Which excitation classes a density-matrix bound needs: ethynylphosphaethyne (HCCCP) with C1–C2 at 2.3 Å, (6e, 6o)

The model geometry is linear, with these bond lengths in Å: C1–P 1.56; C1–C2 1.37; C2–C3 1.22; C3–H 1.07. From there C1–C2 is set to 2.3 Å, the pieces moving rigidly. H is the Coulomb Hamiltonian of 6 electrons in the 6 natural orbitals of a ¹A₁ CASSCF/cc-pVDZ solution, with 14 inner orbitals (10 a₁, 2 b₁, 2 b₂) kept full. This finite model is defined by its integrals in double precision, and its lower bounds say nothing about the continuum.

Orbitals (C2v labels; main atomic weights):
1 (b₁), 2 (b₂): π(C2–C3); C2/C3 2p 100%
3 (a₁): σ(C1–C2); C1 2p 36%, C2 2p 30%, C2 2s 21%
4 (a₁): σ*(C1–C2); C1 2p 32%, C2 2p 27%, C2 2s 21%
5 (b₁), 6 (b₂): π*(C2–C3); C3 2p 50%, C2 2p 50%

The determinant Φ with occupations |222000⟩ lies at −454.6009 hartree. E is H's lowest singlet eigenvalue, in millihartree (mEh) from there, and −E will be called the correlation energy. If operators are sorted by whether each index is filled or empty in Φ, which classes tighten the lower bound?

Energy bounds are rounded outwards (lower ones down, upper ones up). The gaps and percentages that follow come from the printed numbers.

⟨H⟩ is linear in the one- and two-electron density matrices (the moments), so its minimum under conditions that every state obeys is a lower bound, here certified in interval arithmetic. The minimizing moments are called the optimum. With annihilators a, occupations n = a†a and their total N, ⟨B†B⟩ ≥ 0 for any linear combination B of monomials aa (D), a†a† (Q) or a†a (G). For aaa (T1) or a†aa (T2), the three-electron terms cancel in ⟨B†B + BB†⟩ ≥ 0. The moments are spin-invariant, and obey the sum rules ⟨X(N − 6)⟩ = ⟨XS_z⟩ = 0 for X = 1 or a†a.

Full CI (55 ¹A₁ functions) gives a state Ψ with the leading weights |222000⟩ 0.841, |220200⟩ 0.079, |112011⟩ 0.020, |022020⟩ 0.017, |202002⟩ 0.017, |121110⟩ 0.0086 and occupations 1.926, 1.926, 1.812, 0.188, 0.074, 0.074. Ψ proves E ≤ −138.860 and is numerically exact, so a lower bound's gap to that is its own slack. DQG gives E ≥ −150.33 in 0.03 s, a gap of 11.47 mEh, or 8.3% of the correlation energy.

Write o for an annihilator on the filled orbitals 1, 2 and 3, and v for one on the empty 4, 5 and 6. The column Φ has ⟨B†B⟩, or ⟨B†B + BB†⟩, in Φ for a monomial B on distinct spin orbitals. Moments are uncertified. Barring one class of monomials from the B of DQG gives:
class | monomials | Φ | E ≥ without it | factor on the gap
oo (D) | C(6,2) = 15 | 1 | −155.78 | ×1.48
ov (D) | 6×6 = 36 | 0 | −153.26 | ×1.26
vv (D) | C(6,2) = 15 | 0 | −155.80 | ×1.48
o†o† (Q) | C(6,2) = 15 | 0 | −154.02 | ×1.32
o†v† (Q) | 6×6 = 36 | 0 | −151.88 | ×1.14
v†v† (Q) | C(6,2) = 15 | 1 | −153.93 | ×1.31
o†o (G) | 6×6 = 36 | 0 | −208.5 | ×6.07
o†v (G) | 6×6 = 36 | 0 | −545 | ×35.4
v†o (G) | 6×6 = 36 | 1 | −545 | ×35.4
v†v (G) | 6×6 = 36 | 0 | −217.3 | ×6.84

Without vv, the optimum violates D, for example on orbitals 3 [σ(C1–C2)], 4 [σ*(C1–C2)] and 5 [π*(C2–C3)]. Take B₁ = a₃↓a₃↑, B₂ = a₄↓a₄↑ and B₃ = a₅↓a₅↑.
rounded mean of | Ψ | optimum
B₁†B₁ = n₃↑n₃↓ | 0.897 | 0.901
B₂†B₂ = n₄↑n₄↓ | 0.085 | 0.085
B₃†B₃ = n₅↑n₅↓ | 0.021 | 0.026
B₁†B₂ = a†₃↑a†₃↓a₄↓a₄↑ | −0.276 | −0.284
B₁†B₃ = a†₃↑a†₃↓a₅↓a₅↑ | −0.010 | −0.042
B₂†B₃ = a†₄↑a†₄↓a₅↓a₅↑ | 0.005 | −0.017
For B = B₁ + 3B₂ + 2B₃, the last column gives ⟨B†B⟩ = 0.901 + 9×0.085 + 4×0.026 − 6×0.284 − 4×0.042 − 12×0.017 = −0.306, against 0.110 in Ψ.

Without o†o†, the optimum violates Q, for example on orbitals 3 [σ(C1–C2)] and 4 [σ*(C1–C2)]. Take B₁ = a†₄↑a†₄↓ and B₂ = a†₃↑a†₃↓.
rounded mean of | Ψ | optimum
B₁†B₁ = (1−n₄↑)(1−n₄↓) = 1 − n₄↑ − n₄↓ + n₄↑n₄↓ | 0.897 | 0.856
B₂†B₂ = (1−n₃↑)(1−n₃↓) = 1 − n₃↑ − n₃↓ + n₃↑n₃↓ | 0.085 | 0.075
B₁†B₂ = a₄↓a₄↑a†₃↑a†₃↓ = a†₃↑a†₃↓a₄↓a₄↑ | −0.276 | −0.281
In the last column the cross term's size exceeds the Cauchy–Schwarz limit √(0.856×0.075) = 0.253. For B = B₁ + 3B₂, ⟨B†B⟩ = 0.856 + 9×0.075 − 6×0.281 = −0.155, against 0.006 in Ψ.

Without o†v, the optimum violates G, for example on orbitals 1, 2 [π(C2–C3)] and 5, 6 [π*(C2–C3)]. Take B₁ = a†₆↑a₂↑, B₂ = a†₆↓a₂↓ and B₃ = a†₁↑a₅↑.
rounded mean of | Ψ | optimum
B₁†B₁ = n₂↑(1−n₆↑) = n₂↑ − n₂↑n₆↑ | 0.959 | 0.830
B₂†B₂ = n₂↓(1−n₆↓) = n₂↓ − n₂↓n₆↓ | 0.959 | 0.830
B₃†B₃ = (1−n₁↑)n₅↑ = n₅↑ − n₁↑n₅↑ | 0.033 | 0.170
B₁†B₂ = a†₂↑a₆↑a†₆↓a₂↓ = −a†₂↑a†₆↓a₆↑a₂↓ | 0.008 | 0.000
B₁†B₃ = a†₂↑a₆↑a†₁↑a₅↑ = a†₁↑a†₂↑a₆↑a₅↑ | 0.052 | 0.376
B₂†B₃ = a†₂↓a₆↓a†₁↑a₅↑ = a†₁↑a†₂↓a₆↓a₅↑ | 0.087 | 0.376
For B = B₁ + B₂ − 2B₃, the last column gives ⟨B†B⟩ = 0.830 + 0.830 + 4×0.170 + 2×0.000 − 4×0.376 − 4×0.376 = −0.668, against 1.510 in Ψ.

Now add one three-index class to DQG. An eigenvalue is the least value of a condition's mean square over B with coefficients of norm 1, here at the DQG optimum (– if above −10⁻⁵).
class | monomials | Φ | eigenvalue | E ≥ | gap closed
ooo (T1) | C(6,3) = 20 | 1 | – | −150.33 | 0%
oov (T1) | C(6,2)×6 = 90 | 0 | −0.0093 | −145.78 | 40%
ovv (T1) | 6×C(6,2) = 90 | 0 | −0.011 | −147.04 | 29%
vvv (T1) | C(6,3) = 20 | 1 | – | −150.33 | 0%
o†oo (T2) | 6×C(6,2) = 90 | 0 | −0.0021 | −150.22 | 1.0%
o†ov (T2) | 6×6×6 = 216 | 0 | −0.012 | −146.51 | 33%
o†vv (T2) | 6×C(6,2) = 90 | 1 | – | −150.33 | 0%
v†oo (T2) | 6×C(6,2) = 90 | 1 | – | −150.33 | 0%
v†ov (T2) | 6×6×6 = 216 | 0 | −0.0070 | −146.48 | 34%
v†vv (T2) | 6×C(6,2) = 90 | 0 | – | −150.33 | 0%

Within oov, the DQG optimum violates T1, for example on orbitals 1 [π(C2–C3)], 3 [σ(C1–C2)], 4 [σ*(C1–C2)] and 5 [π*(C2–C3)]. Take B₁ = a₄↑a₁↓a₁↑ and B₂ = a₅↑a₃↓a₁↑ (braces are anticommutators).
rounded mean of | Ψ | DQG
{B₁†, B₁} = n₁↑n₁↓n₄↑ + (1−n₁↑)(1−n₁↓)(1−n₄↑) = 1 − n₁↑ − n₁↓ − n₄↑ + n₁↑n₁↓ + n₁↑n₄↑ + n₁↓n₄↑ | 0.104 | 0.109
{B₂†, B₂} = n₁↑n₃↓n₅↑ + (1−n₁↑)(1−n₃↓)(1−n₅↑) | 0.007 | 0.003
{B₁†, B₂} = [n₁↑ + (1−n₁↑)]a†₁↓a†₄↑a₅↑a₃↓ = a†₁↓a†₄↑a₅↑a₃↓ | −0.023 | −0.031
In the last column the cross term's size exceeds the Cauchy–Schwarz limit √(0.109×0.003) = 0.018. For B = B₁ + 3B₂, ⟨B†B + BB†⟩ = 0.109 + 9×0.003 − 6×0.031 = −0.050, against 0.029 in Ψ. Alone, this 2×2 block gives E ≥ −150.24, closing 0.8% of the gap.

Two classes in the same B also bring their cross terms. The best six of the 21 pairs within T1 or T2:
pair | their separate shares | E ≥ | gap closed
oov with ovv | 40% and 29% | −143.37 | 61%
o†ov with v†ov | 33% and 34% | −143.87 | 56%
o†ov with v†vv | 33% and 0% | −144.42 | 52%
o†oo with v†ov | 1.0% and 34% | −144.67 | 49%
oov with vvv | 40% and 0% | −145.24 | 44%
v†ov with v†vv | 34% and 0% | −145.72 | 40%

Across oov and ovv, the DQG optimum violates T1, for example on orbitals 1 [π(C2–C3)], 3 [σ(C1–C2)], 4 [σ*(C1–C2)] and 5 [π*(C2–C3)]. Take B₁ = a₅↑a₃↓a₃↑, B₂ = a₄↑a₃↑a₁↓ and B₃ = a₅↓a₄↑a₃↑.
rounded mean of | Ψ | DQG
{B₁†, B₁} = n₃↑n₃↓n₅↑ + (1−n₃↑)(1−n₃↓)(1−n₅↑) = 1 − n₃↑ − n₃↓ − n₅↑ + n₃↑n₃↓ + n₃↑n₅↑ + n₃↓n₅↑ | 0.11078 | 0.11072
{B₂†, B₂} = n₁↓n₃↑n₄↑ + (1−n₁↓)(1−n₃↑)(1−n₄↑) | 0.00792 | 0.01323
{B₃†, B₃} = n₃↑n₄↑n₅↓ + (1−n₃↑)(1−n₄↑)(1−n₅↓) | 0.00791 | 0.00034
{B₁†, B₂} = −[n₃↑ + (1−n₃↑)]a†₃↓a†₅↑a₄↑a₁↓ = −a†₃↓a†₅↑a₄↑a₁↓ | 0.02303 | 0.03134
{B₁†, B₃} = [n₃↑ + (1−n₃↑)]a†₃↓a†₅↑a₅↓a₄↑ = a†₃↓a†₅↑a₅↓a₄↑ | 0.00017 | 0.00173
{B₂†, B₃} = [n₃↑n₄↑ − (1−n₃↑)(1−n₄↑)]a†₁↓a₅↓ = −(1 − n₃↑ − n₄↑)a†₁↓a₅↓ | −0.00003 | −0.00098
For B = B₁ − 3B₂ − 8B₃, the last column gives ⟨B†B + BB†⟩ = 0.11072 + 9×0.01323 + 64×0.00034 − 6×0.03134 − 16×0.00173 − 48×0.00098 = −0.01121, against 0.54596 in Ψ. Alone, this 3×3 block gains next to nothing.

Across o†ov and v†ov, the DQG optimum violates T2, for example on orbitals 2 [π(C2–C3)], 3 [σ(C1–C2)], 4 [σ*(C1–C2)] and 5 [π*(C2–C3)]. Take B₁ = a†₂↓a₅↓a₂↑, B₂ = a†₅↑a₄↑a₃↑ and B₃ = a†₃↓a₅↓a₃↑, with {B₁†, B₂} = 0.
rounded mean of | Ψ | DQG
{B₁†, B₁} = n₂↑(1−n₂↓)n₅↓ + (1−n₂↑)n₂↓(1−n₅↓) = n₂↓ − n₂↑n₂↓ + n₂↑n₅↓ − n₂↓n₅↓ | 0.0122 | 0.0151
{B₂†, B₂} = n₃↑n₄↑(1−n₅↑) + (1−n₃↑)(1−n₄↑)n₅↑ | 0.0082 | 0.0126
{B₃†, B₃} = n₃↑(1−n₃↓)n₅↓ + (1−n₃↑)n₃↓(1−n₅↓) | 0.0099 | 0.0014
{B₁†, B₃} = [n₅↓ + (1−n₅↓)]a†₂↑a†₃↓a₃↑a₂↓ = a†₂↑a†₃↓a₃↑a₂↓ | −0.0043 | −0.0045
{B₂†, B₃} = −[n₃↑ + (1−n₃↑)]a†₃↓a†₄↑a₅↓a₅↑ = −a†₃↓a†₄↑a₅↓a₅↑ | 0.0000 | −0.0033
For B = B₁ + B₂ + 3B₃, the last column gives ⟨B†B + BB†⟩ = 0.0151 + 0.0126 + 9×0.0014 − 6×0.0045 − 6×0.0033 = −0.0065, against 0.0837 in Ψ. Alone, this 3×3 block gains next to nothing.

From the best pair, classes are added according to the eigenvalue that they expose at the last optimum.
added | eigenvalue | spin-adapted operators | E ≥ | gap over −E | DQG gap closed | seconds
oov, ovv | −0.012 | 72 | −143.37 | 3.2% | 61% | 0.05
v†ov | −0.0025 | 153 | −142.75 | 2.8% | 66% | 0.07
vvv | −0.0015 | 162 | −142.07 | 2.3% | 72% | 0.07
o†ov | −0.00069 | 243 | −141.99 | 2.3% | 73% | 0.1
o†oo, o†vv | −0.0028 | 315 | −140.455 | 1.1% | 86% | 0.1
v†vv | −0.00052 | 351 | −140.169 | 0.94% | 89% | 0.2
v†oo | −0.00034 | 387 | −139.870 | 0.73% | 91% | 0.2
ooo | not calculated | 396 | −139.870 | 0.73% | 91% | 0.2

With 18% of the operators, oov and ovv bring 67% of what all of T1 and T2 bring.